Ring puckering of 3,3-dichlorothietane

Let x measure the puckering of the four-membered ring in 3,3-dichlorothietane (SMILES ClC1(Cl)CSC1), as mass-weighted distance from planarity along a relaxed path, in units of 3.1 √u Å. In cm⁻¹, on the whole line,

H = −1.75 d²/dx² + V, V = −917.5x² + 253.2x⁴ + 123x⁶.

V was fitted to MP2/def2-TZVP energies for |x| ≤ 1.4 (rms error 2 cm⁻¹); the rounded numbers define H. Bound the lowest even and odd levels, E₀ and E₁, and their difference δ. All claims are about this model, not about experiment.

Bounds, including derived ones and any figure marked "at most", are rounded outwards (lower ones down, upper ones up). Ratios and the percentage come from the printed numbers.

V has minima of −542.01 at x = ±1.017, with harmonic quantum 135.5. A tangent to V as a function of x² is an oscillator that lies under it:

V ≈ −542.4 + 0.38228x² + (507.51 + 123x²)(x² − 1.0338)².

Dropping the last term gives E₀ ≥ −541.6, from −542.40 + √(1.75·0.38228). That falls short of the best upper bound below by 99% of the zero-point energy, 66.53. The tangent at x² = 1.0364 gives E₁ ≥ −538.3, from −545.82 + 3√(1.75·3.68507).

Bazley and Fox keep part of what was dropped: R² ≥ RPR for any projector P. For that take

V = −1655.808 + 837.38x² + (646.8 + 123x²)(x² − 1.6)².

Its oscillator has states |n⟩ at −1655.808 + 38.2807(2n + 1), and R = x² − 1.6 has ⟨n|R|n⟩ = 0.02286(2n + 1) − 1.6 and ⟨n + 2|R|n⟩ = 0.02286√((n + 1)(n + 2)). The rest of V is 646.8R² + 123(xR)². With P on the first N states of a given parity (in the last square, on x times those), only finitely many levels move. For N = 1, R|0⟩ = −1.577|0⟩ + 0.03233|2⟩ and xR|1⟩ = −0.2315|0⟩ − 0.3128|2⟩ + 0.01693|4⟩, so the even block is

[−2.1, −24.1, −0.5; −24.1, −1451.7, −0.7; −0.5, −0.7, −1311.2],

with lowest eigenvalue at least −1453; the first unmoved even level is −1158. The smaller of the two bounds E₀, and is still below the tangent bound. Upper ends in the table are Ritz values in the same N + 2 states.

The width, and δ, are taken from the bounds on E₀ and E₁ before rounding.

N | E₀ | width of E₀ | δ | time
1 | [−1453, −143] | 1300 | ≤ 1300 | 9 ms
5 | [−827, −430] | 400 | ≤ 380 | 10 ms
10 | [−476.18, −475.46] | 0.71 | ≤ 0.70 | 20 ms
15 | [−475.48513, −475.48488] | 0.00025 | ≤ 0.00025 | 20 ms
20 | [−475.4848833, −475.4848831] | 5.2×10⁻⁸ | ≤ 1.0×10⁻⁷ | 30 ms
25 | [−475.4848833, −475.4848832] | 8.0×10⁻¹¹ | [5.526×10⁻⁸, 5.537×10⁻⁸] | 40 ms
30 | [−475.4848833, −475.4848832] | 1.1×10⁻¹³ | [5.52905×10⁻⁸, 5.52908×10⁻⁸] | 50 ms

The two brackets separate at N = 25. At N = 10 the lower bound on E₀ is off by at most 0.70 and the upper one by at most 0.025. The last row also gives E₂ in [−348.59534, −348.59533] and E₃ in [−348.59532, −348.59531]. Since E₀ < V(0) = 0, the ground state of 3,3-dichlorothietane dips at planarity; the higher eigenvalues of the last row's matrices show that exactly 10 levels lie below the barrier. The splitting is 1.6575 to 1.6576 kHz. The semiclassical estimate 135.5·exp(−20.453)/√(eπ) = 6.08×10⁻⁸, with the barrier integral at the harmonic level, is 1.10 times δ.

With the same V and other masses, and R chosen afresh for each:

change | kinetic coefficient | N | E₀ | δ | lower end/5.52905×10⁻⁸
D for H throughout | 1.55 | 30 | [−479.332, −479.331] | [1.1674×10⁻⁸, 1.1675×10⁻⁸] | 0.211
T for H throughout | 1.4 | 35 | [−482.389, −482.388] | [2.9429×10⁻⁹, 2.9430×10⁻⁹] | 0.0532

Gaps and ratios use the printed bounds unless stated. Intermediate decimals and uncertified values are each rounded from full precision. The final bounds are the row N = 30, and the worked block is the row N = 1.